Handy–Bessis bounds for the potential 0.5/r + r (five dimensions, ℓ = 3)

A particle in five dimensions has H = ½p² + V(r), with V = 0.5/r + r and ħ = m = 1. Its angular momentum is ℓ = 3. Bound the lowest level of this sector, E₀.

Bounds, including derived ones, are rounded outwards (lower ones down, upper ones up). Widths and widening factors come from the printed numbers.

The reduced radial function u obeys −0.5u″ + Uu = Eu, with U = 10r⁻² + 0.5r⁻¹ + r, and vanishes at the origin like r⁵. The lowest state has no node, so μₜ = ∫rᵗ Gu dr, with G = r⁵, are the moments of a positive measure. For a test function Gh, (H − E)Gh = GR with
  R = −0.5h″ − 5r⁻¹h′ + (r + 0.5r⁻¹ − E)h.
At E = E₀, ∫GRu dr = 0. Taking h = rᵗ gives
  μₜ₊₁ − Eμₜ + 0.5μₜ₋₁ − 0.5t(t + 9)μₜ₋₂ = 0
With μ₀ = 1, in terms of E and μ₁,
  μ₋₁ = 2E − 2μ₁
  μ₂ = −0.5 + 10E − 10μ₁ + Eμ₁
  μ₃ = 11 − 0.5E + 10E² − 0.5μ₁ − 10Eμ₁ + E²μ₁
  μ₄ = 0.25 + 6E − 0.5E² + 10E³ + 23μ₁ − Eμ₁ − 10E²μ₁ + E³μ₁
  μ₅ = −18.5 + 260.5E + E² − 0.5E³ + 10E⁴ − 259.75μ₁ + 54Eμ₁ − 1.5E²μ₁ − 10E³μ₁ + E⁴μ₁

Their Hankel matrix must be positive, also when weighted by r⁻¹. For instance,
  μ₂ − μ₁² = −0.5 + 10E − 10μ₁ + Eμ₁ − μ₁² ≥ 0
  μ₁μ₃ − μ₂² = −0.25 + 10E − 100E² + μ₁ + 200.5Eμ₁ − 10E²μ₁ − 100.5μ₁² + 10Eμ₁² ≥ 0
Where that fails, some h has R > 0, which the integral above forbids at E₀. At E = 4.5,
  h = r⁵ + 4000r⁴ − 85000r³ + 683000r² − 2462000r + 3376000
  h′ = 5r⁴ + 16000r³ − 255000r² + 1366000r − 2462000
  h″ = 20r³ + 48000r² − 510000r + 1366000
  R = r⁶ + 3995.5r⁵ − 102999.5r⁴ + 1067465r³ − 5682000r² + 16326500r − 23936000 + 13998000r⁻¹
R is positive for r > 0, with minimum 590 at r ≈ 4.34. As h > 0 too, the local energy E + R/h exceeds E, and E₀ > 4.5 (Barta).
At E = 5.4,
  h = r⁷ + 100r⁶ − 4000r⁵ + 55000r⁴ − 352000r³ + 988000r² − 430000r − 2072000
  h′ = 7r⁶ + 600r⁵ − 20000r⁴ + 220000r³ − 1056000r² + 1976000r − 430000
  h″ = 42r⁵ + 3000r⁴ − 80000r³ + 660000r² − 2112000r + 1976000
  R = r⁸ + 94.6r⁷ − 4539.5r⁶ + 76594r⁵ − 655500r⁴ + 3056300r³ − 7371200r² + 7080000r + 105800 + 1114000r⁻¹
R is positive for r > 0, with minimum 1400 at r ≈ 4.44. Here h changes sign at r ≈ 5.25. Kept only where h < 0, so that hR < 0, the test function is a trial state of energy below E, so E₀ < 5.4.
The table has the best bounds found as more moments are used, each with an exactly checked h. Diagonalization guides the search for E. The interval's width is relative to the first excitation energy in this sector, E₁ − E₀ ≈ 0.940.

moments up to | matrix size | E₀ | width | seconds
r² | 2 | ≥ 1.40 | — | 0.02
r⁴ | 3 | ≥ 3.70 | — | 0.02
r⁶ | 4 | [4.51, 7.56] | 3.2 | 0.04
r⁸ | 5 | [4.727, 5.23] | 0.54 | 0.03
r¹⁰ | 6 | [4.756, 4.812] | 0.060 | 0.04
r¹² | 7 | [4.756, 4.7730] | 0.018 | 0.05
r¹⁴ | 8 | [4.7679, 4.7706] | 0.0029 | 0.05
r¹⁶ | 9 | [4.76978, 4.7706] | 8.7×10⁻⁴ | 0.07
r²⁰ | 11 | [4.769912, 4.769941] | 3.1×10⁻⁵ | 0.1
r²⁴ | 13 | [4.76993452, 4.7699356] | 1.1×10⁻⁶ | 0.1
r²⁸ | 15 | [4.769934728, 4.769934763] | 3.7×10⁻⁸ | 0.2

With moments up to r¹⁰: leaving out the matrix weighted by r⁻¹ widens the interval to [4.756, 4.90], by a factor of 2.6. Any positive factor may multiply both the measure and the test function, which changes the recursion. With moments up to r¹⁰, and factors scaled to the diagonalized state's size:

factor | E₀ | width
exp(−0.7r) | [4.7660, 4.7727] | 0.0071
exp(−2r) | [4.76976, 4.7706] | 8.9×10⁻⁴
exp(−5r) | [4.27, 4.87] | 0.64

With the factor exp(−2r),
  R = −0.5h″ + (2 − 5r⁻¹)h′ + (r − 2 + 10.5r⁻¹ − E)h
  μₜ₊₁ − [2 + E]μₜ + 0.5(4t + 21)μₜ₋₁ − 0.5t(t + 9)μₜ₋₂ = 0
At E = 4.76,
  h = r⁵ − 10r⁴ + 10r³ + 122r² − 195r + 173
  h′ = 5r⁴ − 40r³ + 30r² + 244r − 195
  h″ = 20r³ − 120r² + 60r + 244
  R = r⁶ − 16.76r⁵ + 98.1r⁴ − 165.6r³ − 594.72r² + 3080.2r − 4948.98 + 2791.5r⁻¹
R is positive for r > 0, with minimum 0.18 at r ≈ 3.28. Also h > 0, so E₀ > 4.76.
At E = 4.7716,
  h = r⁷ − 17r⁶ + 90r⁵ − 80r⁴ − 436r³ + 475r² − 1370r + 145
  h′ = 7r⁶ − 102r⁵ + 450r⁴ − 320r³ − 1308r² + 950r − 1370
  h″ = 42r⁵ − 510r⁴ + 1800r³ − 960r² − 2616r + 950
  R = r⁸ − 23.7716r⁷ + 229.6172r⁶ − 1127.944r⁵ + 2715.728r⁴ − 1202.5824r³ − 9700.51r² + 24157.592r − 23331.882 + 8372.5r⁻¹
R is positive for r > 0, with minimum 0.59 at r ≈ 2.53. Here h changes sign at r ≈ 0.110 and 6.37, so E₀ < 4.7716.

moments up to | E₀ with this factor | width | seconds
r² | ≥ 4.59 | — | 0.01
r⁴ | [4.59, 4.818] | 0.24 | 0.02
r⁶ | [4.763, 4.818] | 0.059 | 0.02
r⁸ | [4.764, 4.7712] | 0.0077 | 0.03
r¹⁰ | [4.76976, 4.7706] | 8.9×10⁻⁴ | 0.04
r¹² | [4.76988, 4.769957] | 8.2×10⁻⁵ | 0.04
r¹⁴ | [4.7699298, 4.7699380] | 8.7×10⁻⁶ | 0.05
r¹⁶ | [4.76993459, 4.7699359] | 1.4×10⁻⁶ | 0.06
r²⁰ | [4.769934751, 4.769934767] | 1.7×10⁻⁸ | 0.09

Together, these bounds put E₀ in [4.769934751, 4.769934763]. E₀ is concave in the coefficient of r in V, with slope ⟨r⟩. The same method gives E₀ ≥ 4.67574467 at 0.97 and E₀ ≥ 4.86317028 at 1.03. The chords to E₀ ≤ 4.769934763 at 1 put ⟨r⟩ in [3.107, 3.140], and diagonalization gives 3.124.

Perturbation theory about the Coulomb potential −10/r, whose lowest state is r⁵ exp(−2r), multiplies that state by 1 + h₁ + h₂ + …, with
  h₁ = 2.1r − 0.25r²
  h₂ = (4887r² − 1210r³ + 75r⁴)/2400
Its partial sums, of the terms as rounded, compare with the best bounds on E₀ as follows.

order | energy term | sum | (sum − nearer bound)/(E₁ − E₀)
0 and 1 | 4.95 | 4.9500 | 0.19
2 | −279/800 ≈ −0.3488 | 4.6012 | −0.18
3 | 3993/12800 ≈ 0.3120 | 4.9132 | 0.15
4 | ≈ −0.2362 | 4.6770 | −0.099
5 | ≈ 0.1193 | 4.7963 | 0.028
6 | ≈ 0.0081 | 4.8044 | 0.037

Let E* be the lowest level for ℓ = 4. With test functions r⁶ exp(−2r) h,
  R = −0.5h″ + (2 − 6r⁻¹)h′ + (r − 2 + 12.5r⁻¹ − E)h
  μₜ₊₁ − [2 + E]μₜ + 0.5(4t + 25)μₜ₋₁ − 0.5t(t + 11)μₜ₋₂ = 0
  μ₋₁ = 0.16 + 0.08E − 0.08μ₁
  μ₂ = −13.54 + 0.48E + 1.52μ₁ + Eμ₁
  μ₃ = −14.08 − 12.58E + 0.48E² − 13.46μ₁ + 3.52Eμ₁ + E²μ₁
At E = 5.29,
  h = r⁵ − 10r⁴ + 4r³ + 170r² − 270r + 225
  h′ = 5r⁴ − 40r³ + 12r² + 340r − 270
  h″ = 20r³ − 120r² + 24r + 340
  R = r⁶ − 17.29r⁵ + 99.4r⁴ − 104.16r³ − 1135.3r² + 4914.3r − 7765.25 + 4432.5r⁻¹
R is positive for r > 0, with minimum 1.3 at r ≈ 3.42. Also h > 0, so E* > 5.29.
At E = 5.307,
  h = r⁷ − 300r⁵ + 3300r⁴ − 13990r³ + 26860r² − 32350r + 13230
  h′ = 7r⁶ − 1500r⁴ + 13200r³ − 41970r² + 53720r − 32350
  h″ = 42r⁵ − 6000r³ + 39600r² − 83940r + 53720
  R = r⁸ − 7.307r⁷ − 273.5r⁶ + 5429.1r⁵ − 44853.1r⁴ + 208734.93r³ − 586431.02r² + 986591.45r − 914926.61 + 359475r⁻¹
R is positive for r > 0, with minimum 5.9 at r ≈ 2.99. Here h changes sign at r ≈ 0.673 and 6.69, so E* < 5.307.
Moments up to r²⁰ put E* in [5.304932749, 5.304932766], and E* − E₀ in [0.534997986, 0.534998015].